3-state Potts model on the Shastry–Sutherland lattice, with J₁, J₂ and J₅

The infinite Shastry–Sutherland lattice has sites (1,−2), (−2,−1), (2,1), (−1,2), repeated with periods (6,0) and (0,6), with metric R² = x² + y². Each site has one of 3 colours s, and H = Σ J δ(sᵢ, sⱼ), counting each pair once, with couplings labelled by symmetry class.

class | R² | example | pairs per site
1 | 8 | (4,−1) to (2,1) | 1/2
2 | 10 | (2,1) to (−1,2) | 2
5 | 34 | (1,−2) to (−4,1) | 2

Bound the ground-state energy per site, E₀, for (J₁, J₂, J₅) = (−10, 4, −3), (3, −3, 1), (5, 1, −4), (1, −1, 1), (10, −2, −1) and (−3, −2, 1).

With spatial averages P = ⟨δ(sᵢ, sⱼ)⟩, the energy per site is E = (1/2)J₁P₁ + 2J₂P₂ + 2J₅P₅. An inequality that holds in every state of a small cluster can be averaged over all the cluster's symmetry images. That makes it a linear constraint on these moments in any configuration, periodic or not. Below, a, b, c, … are the values on a cluster's sites, in order, and brackets give the classes of their pairs. Each step adds a constraint that the last optimum violates, and minimizes E again. The steps were picked from a wider search, with the final certificate known.

For (−10, 4, −3), E = −5P₁ + 8P₂ − 6P₅. Term by term, E ≥ −11 at the moments (P₁, P₂, P₅) = (1, 0, 1).
On the triangle a (4,−1), b (2,1), c (−1,2) [ab in class 1; bc in 2; ac in 5], weights −1, 1, 1 give ⟨Σ N²⟩ = 3 − 2P₁ + 2P₂ − 2P₅ ≥ 1, or L₁ = 1 − P₁ + P₂ − P₅ ≥ 0. Here N is the total weight of the sites of one colour, and 3 integers with a given sum have the least Σ N² when as equal as possible. It was −1 at the last optimum; now linear programming gives E ≥ −6 at (0, 0, 1).
On the triangle a (4,−1), b (−1,2), c (1,4) [bc in 1; ab, ac in 5], weights −1, 1, 1 give ⟨Σ N²⟩ = 3 + 2P₁ − 4P₅ ≥ 1, or L₂ = 1 + P₁ − 2P₅ ≥ 0. It was −1; now E ≥ −17/3 at (1/3, 0, 2/3).
On a (4,−1), b (2,1), c (−1,2), d (1,4) [ab, cd in 1; bc, bd in 2; ac, ad in 5], weights −1, 1, 1, 1 give ⟨Σ N²⟩ = 4 + 4P₂ − 4P₅ ≥ 1+1, or L₃ = 1 + 2P₂ − 2P₅ ≥ 0. It was −1/3; now E ≥ −11/2 at (1/2, 0, 1/2).
The certificate is E + 11/2 = 5L₁ + (1/2)L₃ + 2P₂, in which no term is negative. From above, a search of periodic cells suggests colour 1 where x − y ≡ 0, 1, 8 mod 9; colour 2 for 5, 6, 7; otherwise colour 3 (12-site cell). Per cell 3 of 6, 0 of 24 and 12 of 24 pairs are alike, which matches the optimum, so E₀ = −11/2.
Relative to the ordering energy (a uniformly random configuration’s energy minus this one’s), −1 + 11/2 = 9/2, the gap went 122%, 11%, 3.7%, 0, and dropping one constraint reopens it to 56% (L₁) or 3.7% (L₃). For general couplings the multipliers are −J₁/2 on L₁, (J₁ − 4J₅)/4 on L₃ and 2J₂ + 2J₅ on P₂. Varying J₂ alone, the proof holds for J₂ ≥ 3. Below 3 the structure is beaten by colour 1 where y ≡ 1, 5, 8, 10 mod 12; otherwise colour 2 (8-site cell), with moments (1/2, 1/4, 3/4).

For (3, −3, 1), E = (3/2)P₁ − 6P₂ + 2P₅. With L₁ to L₃, E ≥ −6 at (0, 1, 0).
On (2,1), (−1,2), (1,4) [bc in 1; ab, ac in 2], weights −1, 1, 1 give ⟨Σ N²⟩ = 3 + 2P₁ − 4P₂ ≥ 1, or L₄ = 1 + P₁ − 2P₂ ≥ 0. It was −1; now E ≥ −9/2 at (1, 1, 0).
On the sites of L₁, weights 1, −1, 1 give ⟨Σ N²⟩ = 3 − 2P₁ − 2P₂ + 2P₅ ≥ 1, or L₅ = 1 − P₁ − P₂ + P₅ ≥ 0. It was −1; now E ≥ −7/2 at (1/3, 2/3, 0).
On the sites of L₃, weights 1, −1, 1, 1 give ⟨Σ N²⟩ = 4 − 4P₂ + 4P₅ ≥ 1+1, or L₆ = 1 − 2P₂ + 2P₅ ≥ 0. It was −1/3; now E ≥ −13/4 at (1/2, 3/4, 1/4).
The certificate is E + 13/4 = 2L₄ + (1/2)L₅ + (3/4)L₆. Take colour 1 where y ≡ 1, 2, 4, 5 mod 12; otherwise colour 2 (8-site cell). Per cell 2 of 4, 12 of 16 and 4 of 16 pairs are alike, which matches the optimum, so E₀ = −13/4.
Relative to the ordering energy, −5/6 + 13/4 = 29/12, the gap went 114%, 52%, 10%, 0, and dropping one constraint reopens it to 72% (L₄), 10% (L₅) or 10% (L₆). For general couplings the multipliers are −J₂ − J₅ on L₄, (−J₁ − 2J₂ − 2J₅)/2 on L₅ and (J₁ + 2J₂ + 6J₅)/4 on L₆. Varying J₂ alone, the proof holds for −9/2 ≤ J₂ ≤ −5/2. Below −9/2 the structure is beaten by colour 1 everywhere, with moments (1, 1, 1). Above −5/2 it is beaten by colour 1 where y ≡ 1, 2 mod 9; colour 2 for 7, 8; otherwise colour 3 (12-site cell), with moments (0, 1/2, 0).

For (5, 1, −4), E = (5/2)P₁ + 2P₂ − 8P₅. With L₁ to L₆, E ≥ −17/4 at (1/2, 1/4, 3/4).
The certificate is E + 17/4 = (1/2)L₁ + 3L₂ + (3/4)L₃. Take colour 1 where y ≡ 1, 5, 8, 10 mod 12; otherwise colour 2 (8-site cell). Per cell 2 of 4, 4 of 16 and 12 of 16 pairs are alike, which matches the optimum, so E₀ = −17/4.
Relative to the ordering energy, −7/6 + 17/4 = 37/12, dropping one constraint reopens the gap to 8.1% (L₁), 89% (L₂) or 8.1% (L₃). As P₂ = 1/4 − (1/2)L₁ − (1/2)L₂ + (3/4)L₃, any configuration within ε of E₀ has 1/4 − ε ≤ P₂ ≤ 1/4 + ε.

For (1, −1, 1), E = (1/2)P₁ − 2P₂ + 2P₅. With L₁ to L₆, E ≥ −1 at (0, 1/2, 0).
The certificate is E + 1 = (1/2)L₄ + (1/2)L₆ + P₅. Take colour 1 where y ≡ 1, 2 mod 9; colour 2 for 7, 8; otherwise colour 3 (12-site cell). Per cell 0 of 6, 12 of 24 and 0 of 24 pairs are alike, which matches the optimum, so E₀ = −1.
Relative to the ordering energy, 1/6 + 1 = 7/6, dropping one constraint reopens the gap to 14% (L₆). Dropping just L₄ costs nothing. The simpler choice of colour 1 where y ≡ 1, 2, 4, 5 mod 12; otherwise colour 2 (8-site cell) has moments (1/2, 3/4, 1/4), so the certificate's nonzero term is P₅ = 1/4, and it lies 1/4 above the lower bound.

For (10, −2, −1), E = 5P₁ − 4P₂ − 2P₅. With L₁ to L₆, E ≥ −3 at (0, 1/2, 1/2).
The certificate is E + 3 = L₂ + 2L₄ + 2P₁. Take colour 1 where y ≡ 1 mod 3; otherwise colour 2 (4-site cell). Per cell 0 of 2, 4 of 8 and 4 of 8 pairs are alike, which matches the optimum, so E₀ = −3.
Relative to the ordering energy, −1/3 + 3 = 8/3, dropping one constraint reopens the gap to 38% (L₂) or 75% (L₄). As P₂ = 1/2 − (1/2)L₄ + (1/2)P₁, any configuration within ε of E₀ has 1/2 − (1/4)ε ≤ P₂ ≤ 1/2 + (1/4)ε.

For (−3, −2, 1), E = −(3/2)P₁ − 4P₂ + 2P₅. With L₁ to L₆, E ≥ −7/2 at (1, 1, 1).
The certificate is E + 7/2 = (1/2)L₄ + 2L₅ + (1 − P₂). Take colour 1 everywhere. Per cell 2 of 2, 8 of 8 and 8 of 8 pairs are alike, which matches the optimum, so E₀ = −7/2.
Relative to the ordering energy, −7/6 + 7/2 = 7/3, dropping one constraint reopens the gap to 11% (L₄) or 43% (L₅). For general couplings the multipliers are (J₁ + 4J₅)/2 on L₄, 2J₅ on L₅ and −J₁ − 2J₂ − 6J₅ on (1 − P₂). Varying J₂ alone, the proof holds for J₂ ≤ −3/2. Above −3/2 the structure is beaten by colour 1 where y ≡ 1, 2, 4, 5 mod 12; otherwise colour 2 (8-site cell), with moments (1/2, 3/4, 1/4).

The searches whose results were kept took 0.1 s.